Solvable potentials from below for a sextic potential in three dimensions

A particle in three dimensions has H = −∇² + V with V = r⁶/4 + 9r⁴ − r² (ħ²/2m = 1). E₀ < E₁ < … are its levels with angular momentum ℓ = 1. Bound the first levels from below, each by its own solvable potential, and enclose the spacing E₁ − E₀.

Bounds are rounded outwards (lower ones down, upper ones up). Percentages and bounds on E₁ − E₀ come from the rounded numbers as printed.

Writing ψ = rYf(r), with Y a spherical harmonic, makes f a radial function in 5 dimensions, with ∇²f = f″ + 4f′/r and weight r⁴.

By the min–max principle, V ≥ V₀ + C everywhere puts each level at least C above the matching level of V₀. The best V₀ can differ for each n.

Level n = 0. The harmonic potential V₀ = 49r²/4 has levels eₙ = (7/2)(4n + 5). Since
  V − V₀ + 24/5 = r⁶/4 + 9r⁴ − 53r²/4 + 24/5 = (r² − 2/3)²(r²/4 + 401/96) + (165/32)(r² − 34/45)² ≥ 0
min–max gives E₀ ≥ 35/2 − 24/5 = 127/10.

Level n = 1. The harmonic potential V₀ = 16r² has levels eₙ = 4(4n + 5). Since
  V − V₀ + 63/8 = r⁶/4 + 9r⁴ − 17r² + 63/8 = (r² − 1)²(r²/4 + 27/8) + (49/8)(r² − 6/7)² ≥ 0
min–max gives E₁ ≥ 36 − 63/8 = 225/8.

Level n = 2. The harmonic potential V₀ = 25r² has levels eₙ = 5(4n + 5). Since
  V − V₀ + 109/6 = r⁶/4 + 9r⁴ − 26r² + 109/6 = (r² − 4/3)²(r²/4 + 23/3) + 2(r² − 3/2)² + 1/27 ≥ 0
min–max gives E₂ ≥ 65 − 109/6 = 281/6.

Upper bounds. The eigenvalues of H on any two-dimensional subspace, its Ritz values, lie above E₀ and E₁ in turn. Take φ = √r·e^(−5r²/2) and the orthogonal χ = (r² − 3/5)φ. Matrix elements are taken as (g, Hh) = ∫(g′h′ + Vgh). Averaging over the normalized φ², ⟨rⁿ⁺²⟩/⟨rⁿ⟩ = (n + 6)/10, so ⟨1/r²⟩ = 5/2, ⟨r²⟩ = 3/5, ⟨r⁴⟩ = 12/25, ⟨r⁶⟩ = 12/25, ⟨r⁸⟩ = 72/125 and ⟨r¹⁰⟩ = 504/625. Then
  (φ, Hφ) = ⟨r⁶/4 + 9r⁴ + 24r² − 5 + 1/(4r²)⟩ = 3/25 + 108/25 + 72/5 − 5 + 5/8 = 2893/200
  (φ, Hχ) = ⟨r⁸/4 + 177r⁶/20 + 93r⁴/5 − 147r²/5 + 17/4 − 3/(20r²)⟩ = 18/125 + 531/125 + 1116/125 − 441/25 + 17/4 − 3/8 = −89/200
  (χ, Hχ) = ⟨r¹⁰/4 + 87r⁸/10 + 1329r⁶/100 − 1264r⁴/25 + 3289r²/100 − 33/10 + 9/(100r²)⟩ = 126/625 + 3132/625 + 3987/625 − 15168/625 + 9867/500 − 33/10 + 9/40 = 19911/5000
  ‖χ‖² = ⟨r⁴ − 6r²/5 + 9/25⟩ = 12/25 − 18/25 + 9/25 = 3/25
The Ritz values solve (E − 2893/200)(E − 6637/200) = 7921/4800, so E₀ ≤ 953/40 − √((234/25)² + 7921/4800) < 14.4 and E₁ ≤ 953/40 + √((234/25)² + 7921/4800) < 33.3.

So 12.7 ≤ E₀ ≤ 14.4 and 28.1 ≤ E₁ ≤ 33.3, which gives 13.7 ≤ E₁ − E₀ ≤ 20.6. Numerically (not certified) the levels are 14.29, 32.93 and 54.68, so the lower bounds 12.7, 28.1 and 46.8 miss by 8.5%, 26% and 42% of the first spacing.